The Neumann gap of a polyomino of 13 squares

· · · A ·
B · · C D
E F G H ·
I J K L ·
· M · · ·

With ∂ψ/∂n = 0 on the boundary of these 13 unit squares, the continuum −∇² has λ₁ = 0. Bound λ₂. How good are the upper bounds from its area and moments?

Bounds are rounded outwards (lower ones down, upper ones up). Widths and ratios come from the printed bounds.

Let m be the mean of ψ on a square. Over adjacent pairs, Σ(m − m′)² ≤ ∫|∇ψ|², and the variance within the squares is at most ∫|∇ψ|²/π². Adding the variances between and within them gives 1/λ₂ ≤ 1/a + 1/π², where a is the gap of the squares' graph Laplacian.

Dropping EI, FJ and HL leaves a tree. Join every pair of squares by its path. By Cauchy–Schwarz, 13/a is at most the largest total length of the paths through one link.

link | smaller side | sizes | each side's summed distances to it | total length
GK | IJKLM | 5, 8 | 6, 15 | 5×8 + 8×6 + 5×15 = 163
GH | ACDH | 4, 9 | 5, 17 | 4×9 + 9×5 + 4×17 = 149
CH | ACD | 3, 10 | 2, 26 | 3×10 + 10×2 + 3×26 = 128
JK | IJM | 3, 10 | 2, 24 | 3×10 + 10×2 + 3×24 = 122
FG | BEF | 3, 10 | 3, 20 | 3×10 + 10×3 + 3×20 = 120
EF | BE | 2, 11 | 1, 30 | 2×11 + 11×1 + 2×30 = 93
BE | B | 1, 12 | 0, 41 | 12 + 41 = 53
AC | A | 1, 12 | 0, 37 | 12 + 37 = 49
CD | D | 1, 12 | 0, 37 | 12 + 37 = 49
IJ | I | 1, 12 | 0, 35 | 12 + 35 = 47
JM | M | 1, 12 | 0, 35 | 12 + 35 = 47
KL | L | 1, 12 | 0, 28 | 12 + 28 = 40

So a ≥ 13/163 and λ₂ ≥ 0.0791. The full Laplacian has the diagonal (1, 1, 3, 1, 3, 3, 3, 3, 2, 4, 3, 2, 1). With 0.184 taken off it, the pivots are 0.816, 0.816, 1.59, 0.187, 1.59, 2.19, 2.36, −0.348, 1.01, 1.78, 2.43, 3.79, 0.0047. Only H's is negative, so a > 0.184 and λ₂ ≥ 0.180. From above, try a bilinear ψ with these corner values:

  ·   ·   ·  22  22   ·
−15 −15   ·  19  19  19
−14 −12  −4   8  15  20
−13 −11  −5   2   5   ·
−12 −10  −7   0   3   ·
  ·  −9 −10   ·   ·   ·

Summed from A to M, ∫|∇ψ|² = (54 + 34 + 460 + 76 + 30 + 298 + 640 + 550 + 30 + 132 + 318 + 78 + 28)/6 = 1364/3, ∫ψ² = (15156 + 7072 + 8590 + 12022 + 5640 + 2452 + 316 + 2296 + 4776 + 2514 + 384 + 264 + 2926)/36 = 16102/9 and ∫ψ = −3/2. Without its mean, ψ gives λ₂ ≤ 0.255. On triangles of diameter h, Crouzeix–Raviart elements with Liu's correction, and conforming linear ones, give these lower and upper bounds:

h | edges | lower | upper | width/upper | time
1 | 89 | 0.202 | 0.258 | 22% | 8 ms
1/2 | 334 | 0.217 | 0.239 | 9.2% | 10 ms
1/4 | 1292 | 0.2234 | 0.2318 | 3.6% | 30 ms
1/8 | 5080 | 0.2258 | 0.2292 | 1.5% | 0.2 s (also bounding λ₃ to λ₆)

From the picture's lower left corner, the centroid is (59/26, 63/26), the variances of x and y are 3649/2028 and 2497/2028, and their covariance is 88/169. So 3x + 2y, less its mean, gives λ₂ ≤ 0.476, which is 2.1 times the table's 0.2292. The disc of equal area (Szegő–Weinberger) gives 1.8412²π/13 ≤ 0.820, or 3.6 times.